Onsager's lower bound for Re¹²⁺

The rhenium ion Re¹²⁺ has 63 electrons and a fixed nucleus, with H = Σᵢ(−½∇ᵢ² − 75/rᵢ) + W (continuum, nonrelativistic, atomic units), where W sums 1/rᵢⱼ over 1953 pairs. Bound its lowest energy E by replacing W with a one-electron potential.

Bounds are rounded outwards (lower ones down, upper ones up). Gaps and percentages come from the printed numbers.

The Hartree–Fock determinant [Kr] 4d¹⁰ 4f¹⁴ 5s² 5p ²P° gives E ≤ −15740. Its repulsion, 5512, is a spherical Hartree energy of 5815 less X = 303 for exchange and self-interaction. Dropping W leaves hydrogenic shells with 2, 8, 18, 32 and 3 electrons, so E ≥ −75²(2/2 + 8/8 + 18/18 + 32/32 + 3/50) ≥ −22838.

Smear each electron into a unit cloud ∝ exp(−|x − xᵢ|²/s²). By Newton's theorem two clouds repel by at most 1/rᵢⱼ, and the 63 clouds minus any screening charge σ have positive Coulomb energy, a square that we drop. If σ is a sum of Gaussians with charges q and radii a,

W ≥ Σᵢu(rᵢ) − D,  u(r) = Σq erf(r/√(a² + s²))/r − 1/(√(2π)s),  D = ΣΣqq′/√(π(a² + a′²)).

The electrons are now independent, so E is at least the sum of the 63 lowest levels of −½∇² − 75/r + u, less D. One Gaussian, with q = 50.5, a = 0.21 and s = 0.061, makes u = 50.5 erf(r/√0.047821)/r − 1/(0.061√(2π)) and D = 50.5²/(0.21√(2π)) ≤ 4844.78. Sturm counts bound the levels from below, per electron: 1s² −2559.43, 2s² −461.91, 2p⁶ −458.37, 3s² −113.68, 3p⁶ −108.15, 3d¹⁰ −95.87, 4s² −44.36, 4p⁶ −41.43, 4d¹⁰ −35.36, 5s² −26.91, 4f¹⁴ −26.31, 5p −25.65, so E ≥ −11766.57 − 4844.78 ≥ −16612.

Mean radii run from 0.020 to 1.1, so let each electron take, at each r, the allowed s that makes u largest. Each row refits the parameters (the first four rows start from the later ones), and its gap is measured from −15740.

Gaussians in σ | total charge | allowed widths | E ≥ | gap | gap/X | seconds
1 | 50.5 | 0.061 | −16612 | 872 | 2.88 | 1
5 | 63.1 | 0.05 | −16314 | 574 | 1.89 | 1
5 | 63.1 | 0.03, 0.099 | −16126 | 386 | 1.27 | 1
5 | 62.79 | 0.023, 0.053, 0.13 | −16077 | 337 | 1.11 | 2
1 | 49.1 | all | −16445 | 705 | 2.33 | 0.8
2 | 60 | all | −16069 | 329 | 1.09 | 1
3 | 61.7 | all | −16036 | 296 | 0.977 | 3
4 | 62.3 | all | −16033 | 293 | 0.967 | 3
5 | 62.9 | all | −16032 | 292 | 0.964 | 4

Of the first row's gap, more Gaussians alone remove 34%, free widths alone 19%, and both 67%.

With the single width 0.05, (q, a) = (0.8, 0.051), (5.5, 0.064), (16.7, 0.14), (29.9, 0.39), (10.2, 0.73) gives D ≤ 5466.03 and, per electron, the lower bounds 1s² −2506.61, 2s² −431.12, 2p⁶ −422.10, 3s² −107.90, 3p⁶ −101.23, 3d¹⁰ −86.08, 4s² −33.05, 4p⁶ −30.03, 4d¹⁰ −23.93, 5s² −16.79, 4f¹⁴ −15.78, 5p −15.77, so E ≥ −10847.89 − 5466.03 ≥ −16314.

The last row's (q, a) = (1.5, 0.019), (5.5, 0.052), (15.7, 0.14), (30.5, 0.38), (9.7, 0.73) gives D ≤ 5723.41 (the unrounded sum of self-energies near 47.2, 232, 702, 977, 51.4 and cross terms near 168, 188, 136, 22.5, 652, 494, 82.3, 1334, 231, 406). At a few radii, with one term for each Gaussian and the smeared electron's self-energy last, adding the terms as rounded:

r | best s | u(r) | screened charge 75 − ru
0.01 | 0.014 | 68 + 114 + 126 + 90 + 15 − 28 = 385 | 71.2
0.03 | 0.019 | 44 + 102 + 124 + 90 + 15 − 21 = 354 | 64.4
0.1 | 0.040 | 15.0 + 53.3 + 105.0 + 88.1 + 14.9 − 10.0 = 266.3 | 48.4
0.3 | 0.093 | 5.0 + 18.3 + 51.7 + 73.4 + 14.1 − 4.3 = 158.2 | 27.5
1 | 0.34 | 1.50 + 5.50 + 15.70 + 30.33 + 8.93 − 1.17 = 60.79 | 14.2
3 | 1.3 | 0.50 + 1.83 + 5.23 + 10.15 + 3.22 − 0.31 = 20.62 | 13.1

Its lowest levels, beside those of the bare nucleus:

subshell | electrons | −75²/2n² | level ≥ | running sum
1s | 2 | −2813 | −2443.31 | −4886.62
2s | 2 | −703 | −414.70 | −5716.02
2p | 6 | −703 | −399.75 | −8114.52
3s | 2 | −313 | −103.08 | −8320.68
3p | 6 | −313 | −95.83 | −8895.66
3d | 10 | −313 | −81.99 | −9715.56
4s | 2 | −176 | −28.39 | −9772.34
4p | 6 | −176 | −25.24 | −9923.78
4d | 10 | −176 | −19.36 | −10117.38
4f | 14 | −176 | −11.44 | −10277.54
5s | 2 | −113 | −10.64 | −10298.82
5p | 1 | −113 | −9.51 | −10308.33

So E ≥ −10308.33 − 5723.41 ≥ −16032, and the gap of 292 is 1.9% of the upper bound's size and 5.3% of the repulsion. Deleting each Gaussian in turn, without refitting, costs 52, 322, 1052, 1215 and 58.

Evaluating each step in the determinant splits the gap (uncertified):

source | first row | last row
smearing | 358 | 127
square: clouds about their spherical mean | 222 | 161
square: that mean minus σ | 240 | 1
the rest: orbital relaxation, mesh and rounding | 52 | 3

The hole energy, u minus the potential of σ, stands in for exchange. Per electron:

orbital | ⟨r⟩ | s there | exchange | hole energy | ratio
1s | 0.020 | 0.016 | −26.2 | −39.7 | 1.5
2s | 0.085 | 0.035 | −10.8 | −18.6 | 1.7
2p | 0.072 | 0.031 | −10.7 | −20.8 | 1.9
3s | 0.22 | 0.071 | −5.37 | −9.77 | 1.8
3p | 0.21 | 0.068 | −5.22 | −10.3 | 2.0
3d | 0.18 | 0.060 | −5.05 | −10.8 | 2.1
4s | 0.48 | 0.14 | −2.78 | −5.02 | 1.8
4p | 0.49 | 0.14 | −2.62 | −5.01 | 1.9
4d | 0.50 | 0.14 | −2.33 | −4.84 | 2.1
4f | 0.54 | 0.16 | −1.84 | −4.36 | 2.4
5s | 1.0 | 0.34 | −0.738 | −2.00 | 2.7
5p | 1.1 | 0.38 | −0.730 | −1.88 | 2.6

Summed over the determinant's electrons, hole energies overshoot exchange by 27, 76, 97, 79 and 3.7 in shells n = 1, 2, 3, 4 and 5. The gap is 33 times the 5p orbital's binding energy, 8.85, far too coarse for ionization energies.